Ground-state energy of a 1:1 mixture of vortices with Z = 3 and 4 in 2 dimensions

Classical vortices of the species P and Q, with charges Z = 3 and 4, fill a plane in the proportions 1:1. The pair energy is −Z_i Z_j ln r. A rigid background of charge density −1 neutralizes them, so a formula unit takes the area 7. Bound E₀, the infimum of the energy per formula unit PQ over all periodic arrangements, with any cell.

Bounds are rounded outwards (lower ones down, upper ones up). Gaps and other differences come from the printed bounds.

Spread each charge over a disc of radius a. That can only lower the repulsions, and the smeared system's field energy is nonnegative. Undoing the self-energy and the change in the background's attraction leaves (Z²/2)(ln a − 1/4) − πZa²/4 per particle (Onsager, Lieb and Narnhofer). With one radius for all, the best area is ΣZ²/ΣZ = 25/7, so a = 1.066 and E₀ ≥ −8.5736 (bounds use the unrounded a). It's better to let each cover just the background that it neutralizes, which gives Z²(½ ln a − 3/8):
species | a | bound per particle | number
P | 0.97721 | −3.4787646 | 1
Q | 1.1284 | −5.0337421 | 1
The sum is E₀ ≥ −8.5126.

Neutral crystals can coexist as thick slabs, and their energies add. The table gives Ewald energies per particle. It has the pure crystals and the best compounds tried (overall or for this composition), whose free parameters are tuned within a range.
formula | structure type | if unmixed | change | value, at most
P | triangular | – | – | −3.4731507
Q | triangular | – | – | −5.0237619
PQ | alternating rows (b/a = 1.62) | −4.2484563 | 0.019 | −4.2298403
PQ | checkerboard | −4.2484563 | 0.059 | −4.1893031
PQ | honeycomb | −4.2484563 | 0.42 | −3.8239331
PQ₂ | centred honeycomb | −4.5068915 | 0.010 | −4.4968678
PQ₂ | double rows (b/a = 4.93) | −4.5068915 | 0.013 | −4.4937318
P₂Q | centred honeycomb | −3.9900211 | 0.0065 | −3.9835247
PQ₃ | centred kagome | −4.6361091 | 0.019 | −4.6175631
The lowest combination with the right composition is P + Q, with E ≤ −8.496912. This state is 0.015688 above the better smearing bound. Overlaps account (from unrounded values) for 4.5% (P–P) and 8.1% (Q–Q), and field energy for the rest.

More generally, replace each pair energy by a smooth h_ij(r) that is no larger. If the matrix of Fourier transforms ĥ_ij(k) is positive semidefinite, the sum of h over all pairs and self-pairs is a sum of squares over k, so keeping k = 0 alone gives E₀ ≥ [Σ n_i n_j ∫(h_ij − v_ij)/7 − Σ n_i h_ii(0)]/2, where n = 1, 1 and v_ij is the true pair energy. A semidefinite program takes h_ij as a Gaussian-smoothed pair energy plus a polynomial in r² times a Gaussian, and interval arithmetic verifies it. Its dual is the relaxed optimum, a set of neighbour shells (uncertified, and counted only above 0.02 neighbours) that no crystal need have. The uniform discs aren't among these functions, which is why a low degree can do worse. The table has the nearest shell of each kind of pair. Gaps are relative to ΣZ² = 25, the coupling of a formula unit.
method | P around P | Q around P | Q around Q | lower bound | gap | seconds (per Gaussian width)
one radius | – | – | – | −8.5736 | 0.31% | –
own radii | – | – | – | −8.5126 | 0.063% | –
degree 3 | 4.02 at 1.88 | 2.27 at 2.03 | 4.28 at 2.18 | −8.5231 | 0.10% | 0.5
degree 7 | 3.22 at 1.86 | 2.59 at 2.01 | 3.69 at 2.16 | −8.49952 | 0.010% | 0.9
degree 15 | 2.22 at 1.86 | 3.49 at 2.01 | 2.81 at 2.15 | −8.497519 | 0.0024% | 1.5
degree 25 | 2.05 at 1.86 | 3.65 at 2.01 | 2.67 at 2.15 | −8.497459 | 0.0022% | 3.2
So −8.497459 ≤ E₀ ≤ −8.496912. For comparison, P has 6 P around P at 1.86; Q has 6 Q around Q at 2.15.

Do the species mix? For one species with Z = 1 at density 1, the same method proves an energy ε of at least −0.66055872 per particle. By scaling, a fully separated state, whatever its crystals, has E ≥ Σ n Z²(ε + ¼ ln Z) ≥ −8.496913, and the pure crystals above give E ≤ −8.496912. No trial state here is below −8.496913, so the bounds only show that mixing saves at most 0.000547 per formula unit.